Choosing moments to bound the energy of a C₂₂H₁₆ hydrocarbon with four hexagons in the Hubbard model

The molecule is C₂₂H₁₆, with the SMILES C=Cc1cc2ccccc2c2c(-c3ccccc3)cccc12. Its 22 carbons, numbered in that order, have one π orbital each, and the 25 bonds are 1–2–…–18, 19–20–21–22, 3–22, 5–10, 11–22, 12–19 and 13–18. The Hamiltonian is H = −t Σ hᵢⱼ + U Σ nᵢ↑nᵢ↓, where hᵢⱼ = Σσ (c†ᵢσ cⱼσ + h.c.) hops along a bond. Here t = 1 and U = 6, so energies are in units of t.

E₀ is the lowest energy of this finite lattice model with 22 π electrons. Which of eight families of constraints raise a lower bound on it most cheaply?

Bounds are rounded outwards (lower ones down, upper ones up). Unless stated otherwise, gaps and percentages come from the printed numbers.

The Hückel levels are ±2.522, ±2.160, ±1.940, ±1.738, ±1.337, ±1.249, ±1.186, ±1, ±0.874, ±0.667 and ±0.471, so 22 free electrons close a shell below a gap of 0.942, at a total of −30.29. With the interaction, the best determinant found, which breaks spin symmetry with |n↑ − n↓| up to 0.94, gives E₀ ≤ −8.028, and a matrix-product state of bond dimension 200 gives E₀ ≤ −10.300. Their difference, 2.272, serves as the correlation energy.

A ground state makes the matrix ⟨A†B⟩ positive semidefinite for A, B in any list of operators, and has ⟨A†(Σnᵢ − 22)⟩ = 0, so the least ⟨H⟩ under these conditions is a lower bound. The first list has 1, cᵢσ, nᵢ, nᵢ↑nᵢ↓, cᵢ↑cᵢ↓, the spins Sᵢ and their adjoints. Averaging over spin rotations, particle–hole conjugation and the symmetry (14↔18, 15↔17) leaves 893 unknown moments, and the bound is −30.291, which up to rounding is no better than dropping the interaction. No state has the optimal moments found. They make atom 2 empty, single and double with probabilities p₀ = 0.000, p₁ = 1.000 and p₂ = 0.000, for which Cauchy–Schwarz limits √(⟨h₁₂⟩² + ⟨h₂₃⟩²) to √(8p₁)(√p₀ + √p₂) = 0.00, yet they have √(1.798² + 0.850²) = 1.99.

At atom 3 the equations of motion are
  [c₃↑, H] = −c₂↑ − c₄↑ − c₂₂↑ + 6n₃↓c₃↑,
  [n₃↓c₃↑, H] = 6n₃↓c₃↑ − (n₃↓c₂↑ − S⁻₃c₂↓ + c†₂↓c₃↑c₃↓) − (n₃↓c₄↑ − S⁻₃c₄↓ + c†₄↓c₃↑c₃↓) − (n₃↓c₂₂↑ − S⁻₃c₂₂↓ + c†₂₂↓c₃↑c₃↓).
They suggest some of these eight candidates, each taken together with adjoints, spin-rotated images and i ↔ j:
- Hubbard operators: nᵢ↓cᵢ↑ on the 22 atoms
- hops: Σσ c†ᵢσ cⱼσ on the 25 bonds
- singlet pairs: cᵢ↑cⱼ↓ − cᵢ↓cⱼ↑ on the 25 bonds
- spin-dressed electrons: Sᶻᵢcⱼ↑ + S⁻ᵢcⱼ↓ on the 25 bonds
- pair-dressed holes: c†ⱼ↓cᵢ↑cᵢ↓ on the 25 bonds
- electron triples: cᵢ↑cᵢ↓cⱼ↑ on the 25 bonds
- three-site density matrices: ρ ⪰ 0 on the 35 connected triples
- stationarity conditions: ⟨[H, A†B]⟩ = 0, true of any eigenstate, for A and B of the form cᵢ↑ or nᵢ↓cᵢ↑

Each round tries every candidate left. The table gives the share of the remaining gap that it closes, and in brackets the moments that it adds. Of those that close at least 2% and a third of the round's largest share, the best per added moment is kept. A row ends when its family is kept, and too large means over 3500 moments. We stop after three rounds. Figures for sets whose bounds aren't printed use unrounded values.

candidate | round 1 | round 2 | round 3
Hubbard operators | 87% (283)
hops | 54% (876) | 0% (876) | 0% (876)
singlet pairs | 57% (237) | 0% (237) | 0% (237)
spin-dressed electrons | 0% (865) | 49% (1245)
pair-dressed holes | 53% (813) | 5% (1215) | too large
electron triples | 0% (525) | 0% (503) | 0% (503)
three-site density matrices | 78% (1148) | 22% (1064) | 28% (908)
stationarity conditions | 0% (382) | 0% (280) | 0.2% (280)

round | added | moments | largest block | seconds for the kept set | E₀ ≥ | gap/correlation energy
1 | Hubbard operators | 1176 | 40 | 1.0 | −12.879 | 114%
2 | spin-dressed electrons | 2421 | 84 | 7.1 | −11.605 | 57%
3 | three-site density matrices | 3329 | 84 | 23 | −11.234 | 41%

The spin-dressed electrons work together with the Hubbard operators: they raise the bound by under 0.001 in round 1, but by 1.274 in round 2. Once the Hubbard operators are in, the gain from three-site density matrices falls from 15.650 to 0.565. Leaving one family out of the final set multiplies its gap by 2.8 (Hubbard operators), 2.2 (spin-dressed electrons) and 1.40 (three-site density matrices).

Here are some uncertified moments of the optima found, beside the symmetry-averaged trial state's. Spin correlations are left out where the energy needn't fix them yet.

moment | round 1 | round 2 | round 3 | trial state
⟨n₁↑n₁↓⟩ | 0.036 | 0.039 | 0.041 | 0.041
⟨n₂↑n₂↓⟩ | 0.061 | 0.061 | 0.061 | 0.059
⟨n₃↑n₃↓⟩ | 0.075 | 0.076 | 0.078 | 0.076
⟨n₄↑n₄↓⟩ | 0.055 | 0.059 | 0.063 | 0.061
⟨n₅↑n₅↓⟩ | 0.077 | 0.078 | 0.081 | 0.080
⟨n₆↑n₆↓⟩ | 0.058 | 0.061 | 0.064 | 0.063
⟨n₇↑n₇↓⟩ | 0.061 | 0.062 | 0.064 | 0.063
⟨h₁₂⟩ | 1.007 | 0.995 | 1.010 | 1.037
⟨h₂₃⟩ | 0.799 | 0.687 | 0.613 | 0.538
⟨h₃₄⟩ | 0.844 | 0.847 | 0.895 | 0.888
⟨h₃,₂₂⟩ | 0.755 | 0.709 | 0.692 | 0.612
⟨h₄₅⟩ | 0.833 | 0.783 | 0.766 | 0.655
⟨h₅₆⟩ | 0.827 | 0.790 | 0.779 | 0.729
⟨h₅,₁₀⟩ | 0.769 | 0.712 | 0.724 | 0.753
⟨S₁·S₂⟩ | – | −0.582 | −0.579 | −0.609
⟨S₂·S₃⟩ | – | −0.325 | −0.223 | −0.180
⟨S₃·S₄⟩ | – | −0.445 | −0.420 | −0.438
⟨S₃·S₂₂⟩ | – | −0.339 | −0.246 | −0.214
⟨S₄·S₅⟩ | – | −0.391 | −0.316 | −0.252
⟨S₅·S₆⟩ | – | −0.396 | −0.324 | −0.304

With the multipliers checked in interval arithmetic, the families kept give −11.234 ≤ E₀ ≤ −10.300. For other values of U, here is the bracket with the first list and Hubbard operators. Adding the singlet pairs, electron triples or stationarity conditions closes under 0.5% of it in each case.

U | 1 | 2 | 4 | 8 | 16
E₀ ≤ | −25.134 | −20.741 | −14.206 | −7.975 | −4.136
E₀ ≥ | −25.407 | −21.614 | −16.306 | −10.540 | −5.926